The Neumann gap of a polyomino of 25 squares

· · · · · A · ·
· · · · B C D ·
· · · · E F G H
· · I J K L · ·
· M N O P Q R S
T U V W · X Y ·

With ∂ψ/∂n = 0 on the boundary of these 25 unit squares, the continuum −∇² has λ₁ = 0. Bound λ₂. Refine the bounds with high-order elements.

Bounds are rounded outwards (lower ones down, upper ones up). Widths come from the printed bounds.

Let m be the mean of ψ on a square. Over adjacent pairs, Σ(m − m′)² ≤ ∫|∇ψ|², and the variance within the squares is at most ∫|∇ψ|²/π². Adding the variances between and within them gives 1/λ₂ ≤ 1/a + 1/π², where a is the gap of the squares' graph Laplacian.

Dropping CF, DG, FL, NO, OP, PQ, UV, VW and XY leaves a tree. Join every pair of squares by its path. By Cauchy–Schwarz, 25/a is at most the largest total length of the paths through one link.

link | smaller side | sizes | each side's summed distances to it | total length
JK | IJMNOTUVW | 9, 16 | 21, 41 | 9×16 + 16×21 + 9×41 = 849
EK | ABCDEFGH | 8, 17 | 15, 48 | 8×17 + 17×15 + 8×48 = 775
IJ | IMNTUV | 6, 19 | 12, 60 | 6×19 + 19×12 + 6×60 = 702
KL | LQRSXY | 6, 19 | 11, 54 | 6×19 + 19×11 + 6×54 = 647
IN | MNTUV | 5, 20 | 7, 79 | 5×20 + 20×7 + 5×79 = 635
LQ | QRSXY | 5, 20 | 6, 73 | 5×20 + 20×6 + 5×73 = 585
BE | ABCD | 4, 21 | 5, 71 | 4×21 + 21×5 + 4×71 = 473
MN | MTU | 3, 22 | 3, 100 | 3×22 + 22×3 + 3×100 = 432
QR | RSY | 3, 22 | 2, 94 | 3×22 + 22×2 + 3×94 = 392
BC | ACD | 3, 22 | 2, 92 | 3×22 + 22×2 + 3×92 = 386
EF | FGH | 3, 22 | 3, 74 | 3×22 + 22×3 + 3×74 = 354
MU | TU | 2, 23 | 1, 122 | 2×23 + 23×1 + 2×122 = 313
FG | GH | 2, 23 | 1, 96 | 2×23 + 23×1 + 2×96 = 261
JO | OW | 2, 23 | 1, 75 | 2×23 + 23×1 + 2×75 = 219
TU | T | 1, 24 | 0, 145 | 24 + 145 = 169
GH | H | 1, 24 | 0, 119 | 24 + 119 = 143
RS | S | 1, 24 | 0, 117 | 24 + 117 = 141
RY | Y | 1, 24 | 0, 117 | 24 + 117 = 141
AC | A | 1, 24 | 0, 115 | 24 + 115 = 139
CD | D | 1, 24 | 0, 115 | 24 + 115 = 139
NV | V | 1, 24 | 0, 105 | 24 + 105 = 129
OW | W | 1, 24 | 0, 98 | 24 + 98 = 122
QX | X | 1, 24 | 0, 98 | 24 + 98 = 122
KP | P | 1, 24 | 0, 70 | 24 + 70 = 94

So a ≥ 25/849 and λ₂ ≥ 0.0293. The full Laplacian has the diagonal (1, 2, 4, 2, 3, 4, 3, 1, 2, 3, 4, 3, 2, 4, 4, 3, 4, 3, 1, 1, 3, 3, 2, 2, 2). With 0.117 taken off it, the pivots are 0.883, 1.88, 2.22, 1.43, 2.18, 2.50, 1.37, 0.154, 1.88, 2.35, 2.13, −1.20, 1.88, 2.72, 3.02, 3.13, 4.63, 2.67, 0.508, 0.883, 1.10, 1.06, 0.060, 1.46, 0.118. Only L's is negative, so a > 0.117 and λ₂ ≥ 0.115. From above, try a bilinear ψ with these corner values:

  ·   ·   ·   ·   · −15 −15   ·   ·
  ·   ·   ·   · −12 −14 −15 −15   ·
  ·   ·   ·   · −10 −11 −13 −15 −16
  ·   ·  12   9  −1  −6 −10 −15 −16
  ·  18  15  10   4  −2  −5  −5  −5
 22  20  17  13   8  −1  −4  −5  −5
 22  21  18  14  13  −3  −4  −4   ·

Summed from A to Y, ∫|∇ψ|² = (4 + 52 + 52 + 16 + 364 + 154 + 96 + 6 + 124 + 454 + 304 + 196 + 78 + 160 + 256 + 384 + 60 + 4 + 0 + 16 + 60 + 102 + 124 + 34 + 4)/6 = 1552/3, ∫ψ² = (7834 + 4996 + 6346 + 7576 + 1942 + 3676 + 6366 + 8652 + 4822 + 1312 + 208 + 1288 + 11064 + 6886 + 2884 + 372 + 354 + 814 + 900 + 16264 + 13026 + 8700 + 5242 + 340 + 652)/36 = 30629/9 and ∫ψ = 0. Without its mean, ψ gives λ₂ ≤ 0.153. On triangles of diameter h, Crouzeix–Raviart elements with Liu's correction, and conforming linear ones, give these lower and upper bounds:

h | edges | lower | upper | width/upper | time
1 | 167 | 0.127 | 0.153 | 17% | 8 ms
1/2 | 634 | 0.1335 | 0.1435 | 7.0% | 20 ms
1/4 | 2468 | 0.1362 | 0.1402 | 2.9% | 40 ms
1/8 | 9736 | 0.1373 | 0.1389 | 1.2% | 0.3 s (also bounding λ₃ to λ₆)

The finest mesh also proves λ₃ ≥ ρ = 0.212. For a normalized trial state u of energy Λ < ρ and a field σ with div σ = −Λu and σ·n = 0 on the walls, let η² = ∫|σ − ∇u|². Lehmann–Goerisch gives 1/λ₂ ≤ 1/Λ + ρη²/(Λ²(ρ − Λ)).

degree | triangles | η² | lower | upper Λ | width/upper | time
2 | 100 | 0.00295 | 0.1319 | 0.1402 | 5.9% | 20 ms
3 | 364, graded | 4.0×10⁻⁵ | 0.13801 | 0.13813 | 0.087% | 50 ms
4 | 628, graded | 1.1×10⁻⁶ | 0.1380984 | 0.1381016 | 0.0023% | 0.1 s